Is there a gap in a qutrit chain with the moves 01 ↔ 12 ↔ 21 and 10 ↔ 20?

Each site of an infinite chain has the states |0⟩, |1⟩, |2⟩, and H = Σhᵢ, where hᵢ acts on 2 consecutive sites as P₁ + P₂ + P₃, with orthogonal projectors on
P₁: |01⟩ − 2|12⟩ − |21⟩
P₂: |10⟩ − |20⟩
P₃: the span of |02⟩, |22⟩
Bound Δ, the infimum of the positive spectrum over all finite defects and domain walls between zero-energy states.

All bounds are rounded outwards (lower ones down, upper ones up). The percentage width comes from the printed bounds, as does the percentage after “at least”, which is rounded down.

Up to period 3, the repeating patterns on which no term acts are 0 and 1.

Upper bounds. H maps a finite defect in such patterns only to other shapes and positions of it, and any positive level among these is at least Δ (z is the Bloch phase per step, tried at ±1). A search of hundreds of defects for low levels gave this example:
- …000 12112 111… reaches more than 1000 shapes. Keeping 3, 10, 40, 200, 1000 of them, always adding the narrowest neighbour (widths up to 5, 5, 5, 6, 7), and minimizing ⟨H²⟩/⟨H⟩, which ignores zero modes, gives Δ ≤ 1.13, 0.383, 0.0422, 0.0218, 0.01932, the last at z = 1.

On 3 sites, h₁+h₂ splits the strings on which it acts into connected classes:
the 12 strings connected to 001: eigenvalues 0 (×3), 0.0233, 0.469, 0.616, 0.659, …
002: 1
010 020 110 120 210 220: [[4,−3,0,−2,−1,0], [−3,9,0,0,0,0], [0,0,3,−3,0,0], [−2,0,−3,7,2,0], [−1,0,0,2,4,−3], [0,0,0,0,−3,9]]/6, characteristic polynomial (2x² − 4x + 1)(6x⁴ − 24x³ + 30x² − 12x + 1), eigenvalues 0.112, (2 − √2)/2, 0.540, 1.46, …
022 (and 1 more with this spectrum): 2
100 200: [[1,−1], [−1,1]]/2, eigenvalues 0, 1
102 202: [[3,−1], [−1,3]]/2, eigenvalues 1, 2

Lower bounds. Let εₘ be the least nonzero level of m consecutive terms with open ends. Terms more than 1 apart commute, so their products are ≥ 0, and ‖h‖ ≤ 1. Squaring the block and adding its translates, as Knabe did, then gives Δ ≥ (mεₘ − 1)/(m − 1), which no length below makes positive. More flexibly, a semidefinite program makes Σᵢⱼhᵢhⱼ/(m − |i − j|) − γΣhᵢ/m + Y⊗1 − 1⊗Y ≥ 0 on the block, where Y acts on the excited states of m − 1 terms, within each class of strings that they connect. Over all translates Y cancels and only distant products are missing, so H² ≥ γH and Δ ≥ γ.
m | largest matrix | εₘ ≥ | in the class of | unknowns in Y | γ | seconds
2 | 12 | 0.0233 | 001 | 4 | fails (≈ −0.79) | 0.03
3 | 39 | 0.0159 | 0001 | 73 | fails (≈ −0.042) | 0.06
4 | 120 | 0.0164 | 00001 | 890 | 0.0159 | 0.9
5 | 363 | 0.0163 | 000001 | 8808 | 0.01836 | 130

What mattered at m = 4. Each version of that inequality is limited by a worst block state (uncertified), whose products at distance 0, 1, … add up to about the best γ, in units of its energy. With Y = 0 it has 18, 49, 32, 1% of its energy on successive terms, whereas Y forces equal shares.
version | % of its energy in the leading parts of h | products by distance | γ
Y = 0 | P₁: 62, P₃: 37, P₂: 1 | 1.000, −1.325, 0.036, 0.001 | none
no products beyond distance 1 | P₁: 59, P₃: 34, P₂: 7 | 1.000, −1.157 | none
full | P₁: 64, P₃: 36, the rest: <1 | 1.0000, −1.0912, 0.1032, 0.0040 | 0.0159

So 0.01836 ≤ Δ ≤ 0.01932, a width of 5.0% of the upper bound. The level ε₅ ≤ 0.0164, with 7, 48, 42, 3, <1% of its energy on successive terms, lies at least 10% below Δ: the ends put it inside the bulk gap.